Temple and Schur bounds for Cu₂Fe₂ as a butterfly

Sites 1, 2 are Cu²⁺ (s = 1/2); sites 3, 4 are Fe³⁺ (s = 5/2). H = Σ J Sᵢ·Sⱼ over 5 bonds (model values, cm⁻¹):
J = 80 on 1–4
J = 60 on 2–3, 2–4
J = 50 on 1–3
J = 30 on 1–2
Bound E(S), the lowest energy of total spin S, and find the ground state's spin.

Bounds are rounded outwards (lower ones down, upper ones up), and the squared elements w and the terms of Schur's sum are rounded up. Errors and differences come from the printed numbers.

With S(…) summing spins, H is H₀ = 30 S₁·S₂ + 60 S(1,2)·S(3,4) plus V = −10 S₁·S₃ + 20 S₁·S₄. If S(1,2) and S(3,4) have spins a and b, H₀ has Kambe's levels ε = −15 a(a+1) − 30 b(b+1) + 30 S(S+1) − 22.5. Piece by piece,
  −10 S₁·S₃ ≥ −10×(1/2)×(5/2) = −12.5
  20 S₁·S₄ ≥ −20×(1/2)×(5/2 + 1) = −35
So V ≥ −12.5 − 35 = −47.5.

By Weyl, a sector's nth level is at least its nth ε − 47.5; ρ is this bound for n = 2. Its first Kambe state has ⟨H⟩ = η ≥ E, where each bond of V adds J × projection factors × the dot product of the groups it joins. V's squared elements w to other states follow from 6j symbols, and only nonzero ones are listed. Temple gives E ≥ η − Σw/(ρ − η) if η < ρ. The Schur complement gives E ≥ L if L < ρ and Σ w/(ε − 47.5 − L) ≤ η − L.

S = 4, 4 multiplets: (a, b) = (1, 5) at ε = −352.5, (1, 4) at −52.5, (0, 4) at −22.5, (1, 3) at 187.5.
  η = −352.5 − 10×(1/2)×(1/2)×(−6) + 20×(1/2)×(1/2)×(−6) = −367.5, and ρ = −100.
  To (1, 4) at −52.5: w = (−10 − 20)²×11/36 = 275
  To (0, 4) at −22.5: w = (−10 − 20)²×55/144 = 343.75
  Temple: E ≥ −367.5 − 618.75/267.5 ≥ −369.82.
  Schur: L = −369.67 works, as 275/269.67 + 343.75/299.67 ≤ 1.02 + 1.148 = 2.168 ≤ 2.17.

S = 3, 4 multiplets: (a, b) = (1, 4) at ε = −292.5, (1, 3) at −52.5, (0, 3) at −22.5, (1, 2) at 127.5.
  η = −292.5 − 10×(1/2)×(1/2)×(−5) + 20×(1/2)×(1/2)×(−5) = −305, and ρ = −100.
  To (1, 3) at −52.5: w = (−10 − 20)²×15/28 < 482.2
  To (0, 3) at −22.5: w = (−10 − 20)²×5/7 < 642.9
  Temple: E ≥ −305 − 1125.1/205 ≥ −310.49.
  Schur: L = −309.98 works, as 482.2/209.98 + 642.9/239.98 ≤ 2.297 + 2.679 = 4.976 ≤ 4.98.

Diagonalization certifies −369.30516 ≤ E(4) ≤ −369.30515. Errors from that upper end, relative to η − E ≈ −367.5 + 369.30515 = 1.80515, with Schur and Ritz keeping the lowest Kambe states exactly:
  Weyl: ≥ −400 (1700%)
  Temple: ≥ −369.82 (29%)
  1 state: ≥ −369.67 (20%), ≤ −367.5 (100%)
  2 states: ≥ −369.46 (8.6%), ≤ −368.37 (52%)
  3 states: ≥ −369.30517 (<0.01%), ≤ −369.30513 (<0.01%)
Second-order perturbation theory, −367.5 − 275/300 − 343.75/330 ≈ −369.46, is too low by 8.6% of η − E.

For other spins Weyl gives E(2) ≥ −280 from (1, 3), E(1) ≥ −220 from (1, 2), E(0) ≥ −160 from (1, 1), and no less for the rest. So S = 4 is lowest, by between −309.98 + 369.30515 = 59.32515 and −305 + 369.30516 = 64.30516 cm⁻¹.